When does the tail 1/r⁸ + 4/r¹² outside a hard core first bind in four dimensions, ℓ = 0? Pointwise and averaged bounds

Take H = −∇² − g v(r) (ħ = 1, mass ½) in the continuum in four dimensions, with v(r) = 1/r⁸ + 4/r¹² outside a hard core at r = 1, where the wavefunction vanishes. Bound states with ℓ = 0 appear at g = g₁, g₂, …. Write the radial function at zero energy as f/r², and bound g₁ by iterating from f₀ = 1. Compare the start 1 − 1/r, and the case of ℓ = 1.

Bounds are rounded outwards (lower ones down, upper ones up), and Temple's parameter ρ is rounded down. Errors and gaps come from the printed numbers.

Let h = Gf be the bounded solution of −h″ + h′/r = v f with h(1) = 0. G has a positive kernel and eigenvalues 1/gⱼ, so g₁ lies between the extremes of f/Gf for any positive f (Collatz–Wielandt). Put fₙ₊₁ = Gfₙ.

v f₀ = 1/r⁸ + 4/r¹²
f₁ = 13/240 − 1/(48r⁶) − 1/(30r¹⁰)
f₀/f₁ has its minimum 1/(13/240) = 240/13 ≈ 18.462 at r = ∞, and diverges at r = 1. Indeed f₀ − (240/13)f₁ = z⁶(5 + 8z⁴)/13 ≥ 0, with z = 1/r.
v f₁ = 13/(240r⁸) + 13/(60r¹²) − 1/(48r¹⁴) − 7/(60r¹⁸) − 2/(15r²²)
f₂ = 27967/13305600 − 13/(11520r⁶) − 13/(7200r¹⁰) + 1/(8064r¹²) + 7/(17280r¹⁶) + 1/(3300r²⁰)
f₁/f₂ has its minimum (13/240)/(27967/13305600) = 720720/27967 ≈ 25.770 at r = ∞, and has its maximum, from the slopes, (11/24)/(2873/266112) = 121968/2873 ≈ 42.453 at r = 1. Indeed f₁ − (720720/27967)f₂ = z⁶(1 − z²)(27680 + 27680z² + 71968z⁴ + 61243z⁶ + 61243z⁸ + 26208z¹⁰ + 26208z¹²)/3356040 ≥ 0, with z = 1/r. Then f₃ and f₄ are found in the same way, but not written out.

G is symmetric, so aᵢ₊ⱼ = ∫₁^∞ v fᵢ fⱼ dr/r depends only on i + j, and each aₖ/aₖ₊₁ is a Rayleigh quotient above g₁.
a₀ = 1/8 + 1/3 = 11/24 ≈ 0.4583333
a₁ = 13/1920 + 13/720 − 1/672 − 7/1080 − 1/165 = 2873/266112 ≈ 0.01079621, a₀/a₁ = 121968/2873 ≈ 42.45318
a₂ = 22591/63866880 ≈ 0.0003537201, a₁/a₂ = 689520/22591 ≈ 30.52189
a₃ ≈ 0.00001207958, a₂/a₃ ≈ 29.28248
a₄ ≈ 4.157704×10⁻⁷, a₃/a₄ ≈ 29.05349

Temple's inequality needs a number ρ ≤ g₂. Here Tr G = ∫₁^∞ r v (1 − 1/r²) dr/2 = 13/240 ≈ 0.054167, so g₁ ≤ a₁/a₂ ≤ 30.53 gives g₂ ≥ 1/(13/240 − 1/30.53) ≥ 46.7. With ρ = 46.7, g₁ ≥ (ρaₖ₊₁ − aₖ)/(ρaₖ₊₂ − aₖ₊₁) if the numerator is positive, and k = 0 gives about 0.0458495/0.00572252. The row for fₙ gives the extremes of fₙ₋₁/fₙ, and then Temple's lower and Rayleigh's upper bound from the unrounded moments up to a₂ₙ, each pair with its relative gap.

iterate | least ratio | greatest | gap/g₁ | Temple | Rayleigh | gap/g₁
f₁ | 18.4 | none | open | 8.0 | 30.6 | 78%
f₂ | 25.7 | 42.5 | 58% | 28.67 | 29.054 | 1.3%
f₃ | 28.12 | 30.6 | 8.6% | 28.976 | 28.9945 | 0.064%
f₄ | 28.77 | 29.29 | 1.8% | 28.99058 | 28.99148 | 0.0031%

A validated node count gives 28.991314 < g₁ < 28.991315, and g₂ ≈ 127.3. Measured from the middle of that interval, the last step divided the least ratio's error by 3.9 and Rayleigh's by 19. Knowing g₂ ≥ 127 would raise Temple's bound at f₂ to 28.9855, and cut its error from 1.1% to 0.020%.

Starting instead from f₀ = 1 − 1/r:
v f₀ = 1/r⁸ − 1/r⁹ + 4/r¹² − 4/r¹³
f₁ = 7439/720720 − 1/(48r⁶) + 1/(63r⁷) − 1/(30r¹⁰) + 4/(143r¹¹)
f₀/f₁ has an interior minimum just above 24.4 at r ≈ 1.05, and has its maximum 1/(7439/720720) = 720720/7439 ≈ 96.884 at r = ∞. Then f₂ is found in the same way, but not written out.
a₀ = 1/8 − 2/9 + 1/10 + 1/3 − 8/13 + 2/7 = 211/32760 ≈ 0.006440781
a₁ ≈ 0.0002136997, a₀/a₁ ≈ 30.13940
a₂ ≈ 7.317371×10⁻⁶, a₁/a₂ ≈ 29.20444
So a₁/a₂ gives g₁ ≤ 29.21, an error of 0.75% instead of 5.5%, and f₁/f₂ lies between 27.5 and 32.0, a gap of 16% instead of 58%.

For ℓ = 1, the radial function is f/r³, −h″ + 3h′/r = v f with h(1) = 0, and aᵢ₊ⱼ = ∫₁^∞ v fᵢ fⱼ dr/r³. From f₀ = 1:
v f₀ = 1/r⁸ + 4/r¹²
f₁ = 19/420 − 1/(60r⁶) − 1/(35r¹⁰)
f₀/f₁ has its minimum 1/(19/420) = 420/19 ≈ 22.105 at r = ∞, and diverges at r = 1. Indeed f₀ − (420/19)f₁ = z⁶(7 + 12z⁴)/19 ≥ 0, with z = 1/r.
v f₁ = 19/(420r⁸) + 19/(105r¹²) − 1/(60r¹⁴) − 2/(21r¹⁸) − 4/(35r²²)
f₂ = 4019/2822400 − 19/(25200r⁶) − 19/(14700r¹⁰) + 1/(11520r¹²) + 1/(3360r¹⁶) + 1/(4200r²⁰)
f₁/f₂ has its minimum (19/420)/(4019/2822400) = 127680/4019 ≈ 31.769 at r = ∞, and has its maximum, from the slopes, (27/70)/(1619/235200) = 90720/1619 ≈ 56.035 at r = 1. Indeed f₁ − (127680/4019)f₂ = z⁶(1 − z²)(1757 + 1757z² + 4769z⁴ + 4104z⁶ + 4104z⁸ + 1824z¹⁰ + 1824z¹²)/241140 ≥ 0, with z = 1/r.
a₀ = 1/10 + 2/7 = 27/70 ≈ 0.3857143
a₁ = 19/4200 + 19/1470 − 1/960 − 1/210 − 1/210 = 1619/235200 ≈ 0.006883503, a₀/a₁ = 90720/1619 ≈ 56.03459
a₂ ≈ 0.000175659333, a₁/a₂ = 63578130/1622443 ≈ 39.18666
a₃ ≈ 4.70937062×10⁻⁶, a₂/a₃ ≈ 37.29996
a₄ ≈ 1.27560970×10⁻⁷, a₃/a₄ ≈ 36.91859
Tr G² = 377/470400 ≈ 0.00080145 and g₁ ≤ a₁/a₂ ≤ 39.19 allow ρ = 81.5. Temple's quotient at f₂ is about 0.000208154/(5.68685×10⁻⁶), so the moments give 36.60 ≤ g₁ ≤ 36.92, while f₁/f₂ lies between 31.7 and 56.1. These gaps are 0.87% and 66% of the node count's g₁ ≈ 36.80.